A renormalized lower bound for the spin-1 Heisenberg chain with single-ion anisotropy and a field along x

Each site n ∈ ℤ has a spin Sₙ of length 1 (ħ = 1), and

H = Σₙ [Sₙ·Sₙ₊₁ + 2 (Sᶻₙ)² − 3 Sˣₙ].

Bound the ground-state energy per site, e, by consistent marginals that a matrix-product tensor compresses.

Bounds are rounded outwards (lower ones down, upper ones up). Gaps come from the printed numbers.

Take the matrix-product state with A(+) = [[4, −3], [−3, −2]], A(0) = [[12, 0], [0, −5]] and A(−) = [[4, 3], [3, −2]]. On the entries 11, 12, 22 of a symmetric M, its transfer map M → ΣAMAᵀ is [[176, 0, 18], [0, −58, 0], [18, 0, 33]], with leading eigenvalue (209 + √21745)/2 ≈ 178.23. Contracting with the fixed point [[0.890, 0], [0, 0.110]] (shown rounded) on both sides gives ⟨Sₙ·Sₙ₊₁⟩ = 0.4255, ⟨(Sᶻₙ)²⟩ = 0.2022 and ⟨Sˣₙ⟩ = 0.7526, so e ≤ −1.4279. Bond dimension χ = 32 gives e ≤ −1.458772. The best product state found has −1.375000, which puts the correlation energy at about 0.083772. Gaps to −1.458772, in brackets below, are fractions of that.

Minimizing the energy over density matrices of a window whose left and right marginals agree gives e ≥ −1.550 on 2 sites (109%), −1.487 on 3 (34%), −1.47001 on 4 (13%) and −1.4639 on 5 (6.1%), the last in 11 s.

Beyond four sites, keep only ω = (1⊗W⊗1)ρ(1⊗W⊗1)ᵀ, of side 9χ², where W sends the inner spins to the product of their matrices: ++ → [[25, −6], [−6, 13]], +0 → [[48, 15], [−36, 10]], +− → [[7, 18], [−18, −5]], 0+ → [[48, −36], [15, 10]], 00 → [[144, 0], [0, 25]], 0− → [[48, 36], [−15, 10]], −+ → [[7, −18], [18, −5]], −0 → [[48, −15], [36, 10]], −− → [[25, 6], [6, 13]], and so on. If R and L multiply in one more spin's matrix on the right and on the left, the next length's ω′ ⪰ 0 has tr_right ω′ = (1⊗R)ω(1⊗R)ᵀ and tr_left ω′ = (L⊗1)ω(L⊗1)ᵀ. The state is also averaged over the rotation by π about x, which the four-site ρ must respect. The true state meets all these conditions whatever the tensor, so each entry below is a lower bound on e. A column ends when it stalls, closes the gap or grows costly.

sites | side of ρ | the tensor above | a χ = 3 tensor with energy −1.45862
6 | 729 | −1.4614 (3.1%), 0.3 s | −1.4613 (3.0%), 2 s
8 | 6561 | −1.45953 (0.90%), 0.4 s | −1.45946 (0.82%), 5 s
12 | 3¹² | −1.45892 (0.18%), 0.7 s | −1.458859 (0.10%), 10 s
16 | 3¹⁶ | −1.458861 (0.11%), 1 s | −1.458810 (0.045%), 14 s
24 | 3²⁴ | −1.458855 (0.099%), 1 s | −1.458805 (0.039%), 26 s
32 | 3³² | −1.458855 (0.099%), 2 s | not run

Compression leaves a gap of 0.000033 at best in this table, 155 times smaller than the 0.005128 of five full sites. A random χ = 2 tensor gives −1.4667 (9.5%) on 12 sites. Altogether −1.458805 ≤ e ≤ −1.458772. The lower bound comes from the table's entry for 24 sites and χ = 3, and the upper from the state with χ = 32, by separate certificates that are not printed.

uncertified mean | optimum on 24 sites, χ = 3 | a trial state of large χ
Sₙ·Sₙ₊₁ | 0.2322 | 0.2326
(Sᶻₙ)² | 0.1997 | 0.1997
Sˣₙ | 0.6968 | 0.6969